Inner projections for two particles on a sphere around a magnetic monopole, with inverse-quartic repulsion

Two charged particles on a sphere that is pierced evenly by three flux quanta have H = ½(π₁² + π₂²) + V, with V = 50/r⁴ along the chord r, for unit radius. The π are kinetic momenta, every Landau level is kept, and there is no Zeeman term. E is the lowest level with total angular momentum 0, whose states are spatially antisymmetric.

Bounds are rounded outwards (lower ones down, upper ones up). Gaps come from the printed numbers.

Write the state as f(r) times the free state in the lowest Landau level. On f, H = 3/2 + K + V, and means ⟨…⟩ have the weight r⁷ on [0, 2]. Here Krᵏ = ¼k(k + 8) rᵏ − k(k + 6) rᵏ⁻², so Kr = −7/r + (9/4)r and Kr² = −16 + 5r². Its levels are 0, 5, 12, … ⟨Krᵏ⟩ = 0 and ⟨r⟩ = 16/9 give ⟨r⁻¹⟩ = 4/7, ⟨r²⟩ = 16/5, ⟨r³⟩ = 64/11, ⟨r⁴⟩ = 32/3, ⟨r⁵⟩ = 256/13, ⟨r⁶⟩ = 256/7, ⟨r⁷⟩ = 1024/15 and ⟨r⁸⟩ = 128.

Schwarz's inequality gives V ≥ |g⟩⟨g|/⟨g²/V⟩ for any g. Choosing g = (K − ε)f makes this weaker repulsion solvable: it lifts as many of K's levels above ε as the quadratic form G = ⟨fg⟩ + ⟨g²/V⟩ has negative directions. Try f = 1, with Kf = 0 and 1/V = r⁴/50:
⟨r⁴f²⟩ = ⟨r⁴⟩ = 32/3.
So G = (16/75)ε² − ε, negative from 0 to 4.688. Hence E − 3/2 ≥ 4.687.

At ε = 4.728, one level must be lifted:
f = 1 − 2.5r + 1.6r²
g = 17.5/r − 30.328 + 6.195r + 0.4352r²
⟨fg⟩ ≈ −13.175448
⟨g²/V⟩ ≈ 13.175387.
G ≈ −0.000061 < 0, so E − 3/2 ≥ 4.728. Bazley's projection on 1, 2, 4, 8 and 16 of K's eigenfunctions gives 4.687, 4.7205, 4.72798, 4.72809267 and 4.728092969.

Building f from the first n of 1, r, r², …, with Rayleigh–Ritz in the same, encloses E − 3/2. Gaps are relative to V's shift of this level, about 4.73.
n | lower | upper | gap | time
2 | 4.70 | 4.84 | 3.0% | 10 ms
3 | 4.72802 | 4.72868 | 0.014% | 10 ms
4 | 4.72802 | 4.72834 | 0.0068% | 10 ms
6 | 4.7280926 | 4.7280961 | 7.4×10⁻⁵% | 20 ms
8 | 4.728092921 | 4.728093002 | 1.7×10⁻⁶% | 30 ms
So, with Bazley's lower bound, 6.228092969 ≤ E ≤ 6.228093002.